Bottom of the lowest band, from local energies, in a hexagonal lattice with plane group p6

A particle in the infinite continuum has H = −∇² + V, where

V = 0.6 C₁ + 0.2 C₂
C₁ = cos x + cos y + cos(x − y)
C₂ = cos(3x − y) + cos(2x − 3y) + cos(x + 2y)

The coordinates are the phases bᵢ·r of the cell's reciprocal basis, so ∇² = ∂x² + ∂x∂y + ∂y², with energies in units of ħ²b₁²/2m. Reciprocal vectors G = (h, j) have integer entries, and |G|² = h² + hj + j². Bound the least energy E₀, which is measured from V's mean.

Bounds are rounded outwards (lower ones down, upper ones up). Percentages come from the printed numbers.

Term by term V ≥ −(0.6×3 + 0.2×3) = −2.4, and subdividing the cell proves V ≥ v = −1.21. To improve on E₀ ≥ −1.21, write H = (∇ + ∇S)†·(∇ + ∇S) + ε, with S real and periodic. Here ε = V + ∇²S − |∇S|² is the local energy of exp(−S). The first term is nonnegative and annihilates exp(−S), so min ε ≤ E₀ ≤ max ε (Barta).

Build S from C₁ and C₂. Each symmetrized wave C below has −∇²C = tC, so its coefficient in ∇Cᵢ·∇Cⱼ is that in CᵢCⱼ times (tᵢ + tⱼ − t)/2.

wave | t | size at most
C₁ | 1 | 3
C₂ | 7 | 3
C₃ = cos(2x − y) + cos(x − 2y) + cos(x + y) | 3 | 3
C₄ = cos 2x + cos 2y + cos(2x − 2y) | 4 | 3
C₅ = cos(3x − 2y) + cos(2x + y) + cos(x − 3y) | 7 | 3
C₆ = cos 3x + cos 3y + cos(3x − 3y) | 9 | 3
C₇ = cos(4x − 2y) + cos(2x − 4y) + cos(2x + 2y) | 12 | 3
C₈ = cos(4x − y) + cos(3x − 4y) + cos(x + 3y) | 13 | 3
C₉ = cos(5x − 4y) + cos(4x + y) + cos(x − 5y) | 21 | 3
C₁₀ = cos(6x − 2y) + cos(4x − 6y) + cos(2x + 4y) | 28 | 3

C₁² = 3/2 + C₁ + C₃ + (1/2) C₄, so |∇C₁|² = 3/2 + (1/2) C₁ − (1/2) C₃ − (1/2) C₄
C₁C₂ = (1/2) C₃ + (1/2) C₄ + (1/2) C₅ + (1/2) C₆ + (1/2) C₇ + (1/2) C₈, so ∇C₁·∇C₂ = (5/4) C₃ + C₄ + (1/4) C₅ − (1/4) C₆ − C₇ − (5/4) C₈
C₂² = 3/2 + C₂ + C₉ + (1/2) C₁₀, so |∇C₂|² = 21/2 + (7/2) C₂ − (7/2) C₉ − (7/2) C₁₀

For S = s₁C₁ + s₂C₂, ε has mean −1.5 s₁² − 10.5 s₂², and its terms include C₁ times 0.6 − s₁ − 0.5 s₁² and C₂ times 0.2 − 7 s₂ − 3.5 s₂².

The coefficients 0.6 and 1/35 would make ∇²S cancel V. Tuned for a term-by-term estimate, S = 0.48 C₁ + 0.028 C₂ gives
ε = −0.353832 + 0.0048 C₁ + 0.001256 C₂ + 0.0816 C₃ + 0.08832 C₄ − 0.00672 C₅ + 0.00672 C₆ + 0.02688 C₇ + 0.0336 C₈ + 0.002744 C₉ + 0.002744 C₁₀.
The waves add up to at most 0.7662 in size, so E₀ ≥ −1.121.

Tuned for the true minimum, S = 0.38 C₁ + 0.024 C₂ gives
ε = −0.222648 + 0.1478 C₁ + 0.029984 C₂ + 0.0494 C₃ + 0.05396 C₄ − 0.00456 C₅ + 0.00456 C₆ + 0.01824 C₇ + 0.0228 C₈ + 0.002016 C₉ + 0.002016 C₁₀.
At (π, π/2), ε ≈ −0.399, and subdivision proves −0.403 ≤ ε ≤ 0.76 everywhere.

Since min ε is concave in S, it can be maximized numerically, and then proved by subdivision. The listed waves join S in order of their terms' sizes in the last ε above. The shortfall is measured from the upper end of −0.3185330 ≤ E₀ ≤ −0.3185329, which Ritz's method and a Schur complement give in 453 fully symmetric functions (the ground state is positive, so it has that symmetry).

waves in S | rounded coefficients of C₁, C₂ | E₀ ≥ | relative shortfall | time
C₁ and C₂ | 0.38, 0.023 | −0.4017 | 26% | 14 ms
+ C₃, C₄ | 0.43, 0.025 | −0.3550 | 11% | 27 ms
+ C₅, C₇, C₈ | 0.44, 0.026 | −0.3344 | 5.0% | 75 ms
+ C₆, C₉, C₁₀ | 0.44, 0.028 | −0.3248 | 2.0% | 0.2 s
+ 10 more from the previous row's ε | 0.45, 0.029 | −0.31924 | 0.22% | 0.9 s
+ 20 more from the previous row's ε | 0.45, 0.029 | −0.318570 | 0.012% | 2.3 s

Add one wave to C₁ and C₂ and optimize again, for six of the eight others. C₄ with a rounded coefficient of 0.0097 gives E₀ ≥ −0.3784 (removing 28% of the shortfall), C₅ with −0.0035 gives −0.3837 (22%) and C₇ with 0.00047 gives −0.3989 (3.4%). C₃, C₆ and C₈ each remove little or nothing.

Second-order perturbation theory gives −0.6²×(3/2)/1 − 0.2²×(3/2)/7 ≈ −0.5486, which is provably too low, by about 72% of |E₀|.